Coupled CH₃ tops in 3,3-dimethyloxetane

In 3,3-dimethyloxetane (SMILES CC1(C)COC1), top 1 is a CH₃ on C and top 2 a CH₃ on C. Let φᵢ be top i's angle from the potential's minimum, right-handed about the bond that points out to it. With pᵢ = −i∂/∂φᵢ, yᵢ = 1 − cos 3φᵢ and sᵢ = sin 3φᵢ, the model on the torus is, in cm⁻¹,

H = 5.4p₁² + 5.4p₂² − 0.04p₁p₂ + 559y₁ + 584y₂ + 209y₁y₂ − 81s₁s₂.

The potential was fitted to MP2/def2-TZVP energies of relaxed structures (rms error 70 cm⁻¹), and the kinetic terms come from the moments of inertia; the rounded numbers define H. Each pᵢ is conserved modulo 3. Let E(σ₁,σ₂) be the lowest level with pᵢ ≡ σᵢ, and bound E(0,0), E(1,0), E(0,1), E(1,1) and E(1,−1) well enough to order them. All claims are about this model, not about experiment.

Bounds, including derived ones and the separated tops' levels, are rounded outwards (lower ones down, upper ones up), unless marked ≈. The percentage comes from the printed numbers.

First separate the tops, using −0.04p₁p₂ ≥ −0.02(p₁² + p₂²), 209y₁y₂ ≥ 0 and −81s₁s₂ ≥ −40.5(s₁² + s₂²). Then H ≥ h₁ + h₂, with h₁ = 5.38p₁² + 559y₁ − 40.5s₁² and h₂ = 5.38p₂² + 584y₂ − 40.5s₂². Plane waves with a bounded tail give their two lowest levels from below: h₁ has 105.869 and 313.673 for σ = 0, and 105.869 and 313.672 for σ = ±1; h₂ has 108.583 and 321.712 for σ = 0, and 108.583 and 321.712 for σ = ±1. The sum of the two tops' lowest levels bounds a sector's lowest level. The smaller sum with one top excited, β, bounds its next level.

sector | separable bound | β
(0,0) | 214.452 | 422.256
(1,0) | 214.452 | 422.255
(0,1) | 214.452 | 422.256
(1,1) | 214.452 | 422.255
(1,−1) | 214.452 | 422.255

Against the upper bound E(0,0) ≤ 231.203150 found below, this is 16.8 too low (7.3% of E(0,0), in 400 ms), whereas the product state closest to the last Ritz vector below gives E(0,0) ≤ 231.62, 0.42 higher. Switching on one coupling at a time (uncertified), −0.04p₁p₂ moves the level by −0.00038 and leaves a slack of 0.41; 209y₁y₂ moves the level by 2.2 and leaves a slack of 2.2; −81s₁s₂ moves the level by −0.45 and leaves a slack of 14.

In waves with pᵢ = σᵢ + 3kᵢ, the diagonal is the kinetic energy plus 1352, and the elements for a step in (p₁, p₂) are −384 for ±(3, 0), −396.5 for ±(0, 3), 72.5 for ±(3, 3) and 32 for ±(3, −3). Keep |kᵢ| ≤ M. The Ritz vector's mean and variance, evaluated exactly, go into Temple's inequality with β. In the table it first beats the separable bound at M = 3, where it is 233.40 − 2424.5/(422.256 − 233.40) ≈ 220.6 for E(0,0). Differences between sectors are taken before the levels' bounds are rounded.

M | E(0,0) | E(1,0) − E(0,0) | E(0,1) − E(0,0) | E(1,1) − E(1,−1) | time
1 | [−3827, 400] | [−5236, 4231] | [−5246, 4231] | [−6880, 6915] | 8 ms
2 | [145, 256] | [−114, 113] | [−115, 113] | [−122, 122] | 20 ms
3 | [220, 234] | [−15, 14] | [−15, 14] | [−17, 17] | 30 ms
4 | [230.45, 231.31] | [−1.1, 0.9] | [−1.1, 0.9] | [−1.3, 1.3] | 50 ms
5 | [231.176, 231.206] | [−0.038, 0.030] | [−0.041, 0.031] | [−0.06, 0.06] | 70 ms
6 | [231.20264, 231.20319] | [−0.0008, 0.0006] | [−0.0009, 0.0006] | [−0.0012, 0.0012] | 100 ms
7 | [231.203143, 231.203151] | [−0.2×10⁻⁵, 1.5×10⁻⁵] | [−0.6×10⁻⁵, 1.2×10⁻⁵] | [−1.6×10⁻⁵, 1.6×10⁻⁵] | 100 ms
8 | [231.203149, 231.203150] | [8.09×10⁻⁶, 8.22×10⁻⁶] | [5.43×10⁻⁶, 5.58×10⁻⁶] | [−1.3×10⁻⁷, 1.3×10⁻⁷] | 200 ms
9 | [231.203149, 231.203150] | [8.1651×10⁻⁶, 8.1658×10⁻⁶] | [5.5266×10⁻⁶, 5.5274×10⁻⁶] | [−7×10⁻¹⁰, 7×10⁻¹⁰] | 300 ms
10 | [231.203149, 231.203150] | [8.1655×10⁻⁶, 8.1656×10⁻⁶] | [5.5271×10⁻⁶, 5.5272×10⁻⁶] | [−2.7×10⁻¹², 2.4×10⁻¹²] | 400 ms
11 | [231.203149, 231.203150] | [8.1655×10⁻⁶, 8.1656×10⁻⁶] | [5.5271×10⁻⁶, 5.5272×10⁻⁶] | [−1.64×10⁻¹³, −1.50×10⁻¹³] | 400 ms
12 | [231.203149, 231.203150] | [8.1655×10⁻⁶, 8.1656×10⁻⁶] | [5.5271×10⁻⁶, 5.5272×10⁻⁶] | [−1.5660×10⁻¹³, −1.5656×10⁻¹³] | 600 ms

The sign of E(1,0) − E(0,0) is fixed at M = 8, the sign of E(0,1) − E(0,0) is fixed at M = 8 and the sign of E(1,1) − E(1,−1) is fixed at M = 11. The last row's bounds also put E(1,0) − E(0,1) in [2.6383×10⁻⁶, 2.6384×10⁻⁶] and E(1,1) − E(1,0) in [5.5271×10⁻⁶, 5.5272×10⁻⁶], so the order in 3,3-dimethyloxetane is E(0,0) < E(0,1) < E(1,0) < E(1,1) < E(1,−1). The splitting E(1,0) − E(0,0) is 244.79 to 244.80 kHz. For independent tops the splittings would add; here the mean of E(1,±1) departs from that by an amount in [8.10×10⁻¹³, 8.11×10⁻¹³]. Alone, and uncertified, −0.04p₁p₂ would make E(1,1) − E(1,−1) equal to −8.0×10⁻¹⁴, and −81s₁s₂ to 1.4×10⁻¹⁴.

Gaps and ratios use the printed bounds unless stated. Intermediate decimals and uncertified values are each rounded from full precision. The conclusions use the row M = 12.